Extended Bose–Hubbard model on the simple cubic lattice at filling 1

Each site of the infinite simple cubic lattice holds any number of bosons, n = b†b. A site has 6 neighbours.
H = −Σ_⟨ij⟩ K_ij + 4 Σ_⟨ij⟩ n_i n_j + Σ u_i, with K_ij = b_i†b_j + h.c. and u = 30n(n − 1).
Bound e, the lowest energy per site at mean density ⟨n⟩ = 1.

Bounds and percentage ranges are rounded outwards (lower ends down, upper ends up). Gaps and other percentages come from the printed numbers.

Anderson's bound writes H as a sum of overlapping cluster Hamiltonians h, each at least its lowest level. A chemical potential handles the density: replacing u by v = u − 30n shifts e by −30. Each h conserves N = Σ n, so small N can be diagonalized (levels at or near the minimum are rounded down, to certified floors). For the tail of large N, h is bounded by a sum of one-site floors, since ±K_ij ≤ n_i + n_j, and n_i n_j ≥ 0.
A bond has h = −K₁₂ + 4n₁n₂ + (1/6)(v₁ + v₂). On |1, 1⟩, |2, 0⟩ (symmetrized) it is [−6, −2; −2, 0]. For N = 0…3 the lowest levels are 0, −6, −6.6056, 0.789. For whole n the floor is 5n² − 11n ≥ 5n − 12 on each end, so h ≥ 5N − 24, which is at least −4 from N = 4 on. So e ≥ 30 + 3 × (−6.6056) ≥ 10.183.

For the star of bonds around a site, let h be 0.84u − 35.5n at the centre, plus the mean of 0.16u − 14.1n − 3K + 12n n_centre over its 6 neighbours. For N = 0…10 the lowest levels are 0, −35.545, −36.138, −36.631, −37.047, −37.395, −37.679, −37.8921, −36.989, −35.968, −34.845, and none is below −33.623 from there to N = 28. For whole n the floor is 25.2n² − 63.7n ≥ 3n − 41.5 on the centre and 0.8n² − 3.65n ≥ 3n − 13.8 on each of 6 tips, so h ≥ 3N − 124.3, which is at least −37.3 from N = 29 on. The stars add up to H with u replaced by u − 49.6n, so e ≥ 49.6 − 37.8921 ≥ 11.707.

Trial states bound e from above. The best Gutzwiller product of one-site states that was found has n = 1. On-site energy 0, neighbours' interaction 12 and hopping 0 give e ≤ 12.000. Products of clusters of 2 sites, holding 1/6 of the bonds, give 11.965. Those of 4 sites, holding 1/3 of the bonds, give 11.929. A pair gas starts from n = 1 everywhere, with energy 12. Exciting a bond to (|2, 0⟩ + |0, 2⟩)/√2 costs Δ = 56, with matrix element τ = 2. Let ψ be the square root of a distribution that excites disjoint bonds with weight y² each, y = 0.035. As ψ ≥ 0 and no off-diagonal element of H is positive, other hops can be dropped, and a bond that is excited with probability w adds at most w(Δ − 2τ/y). The monomer–dimer recursion gives w ≥ 0.001208. With 3 bonds per site that adds at most −0.211, so e ≤ 11.789.

In the table, a cluster's bonds first have equal weights within a class, each with its share of its ends. Then each u, n, K_ij and n_i n_j gets its own weight. The chemical potential is optimized for every entry. Sectors up to the listed N are certified one by one, on symmetric states, which hold the lowest level by Perron–Frobenius. An asterisk means that the tail's floor is reached, so a higher N could do better. Gaps from the reweighted bounds to 11.789 are relative to T = 0.414, the size of the retained hopping energy in the pair gas.
clusters | sites | N ≤ | states in the largest sector | e ≥ (equal) | e ≥ (reweighted) | gap | seconds
bonds | 2 | 24 | 13 | 10.183 | 10.183 | 388% | 0.06
4-rings | 4 | 8 | 29 | 11.231 | 11.231 | 135% | 0.04
two 4-rings on one bond | 6, 6 | 18 | 8536 | 11.380 | 11.489* | 72% | 12
stars | 7 | 28 | 6284 | 11.591 | 11.707 | 20% | 6

Once averaged over the lattice's symmetries, a state has the same ⟨n⟩, ⟨u⟩ and ⟨K⟩ throughout each class, and reweighting exploits that. The optimum of the equally weighted stars has these uncertified averages:
part | averages | its best share of the class's u or K
α: 1 site of degree 6 | ⟨n⟩ = 1.00, ⟨u⟩ = 0.81 | 0.84
β: 6 sites of degree 1 | ⟨n⟩ = 1.00, ⟨u⟩ = 0.20 | 0.16
6 bonds α–β | ⟨K⟩ = 0.29 | 1.00
After reweighting, ⟨u⟩ = 0.42 on sites and ⟨K⟩ = 0.23 on bonds. Leaving the weights of n or of u unoptimized gives 11.661 or 11.591. With all weights free, also making equivalent sites agree on every P(n) up to n = 4 adds nothing visible. At the reweighted optimum (11.707) the 7-site cluster has N = 7. Thus 11.707 ≤ e ≤ 11.789, and the Gutzwiller bound is too high by 50% to 71% of T.

With the hopping scaled by s, using reweighted 4-rings:
s | e ≥ | Gutzwiller e ≤ | its largest |⟨b⟩|
1/4 | 11.953 | 12.000 | 0
1/2 | 11.811 | 12.000 | 0
3/4 | 11.571 | 12.000 | 0
5/4 | 10.786 | 12.000 | 0
3/2 | 10.236 | 12.000 | 0
2 | 8.829 | 11.799 | 0.47
As e is concave in s, the true hopping energy at s = 1 is at least (8.829 − 11.789)/1 = −2.96 and at most (11.789 − 11.953)/0.75 < −0.218.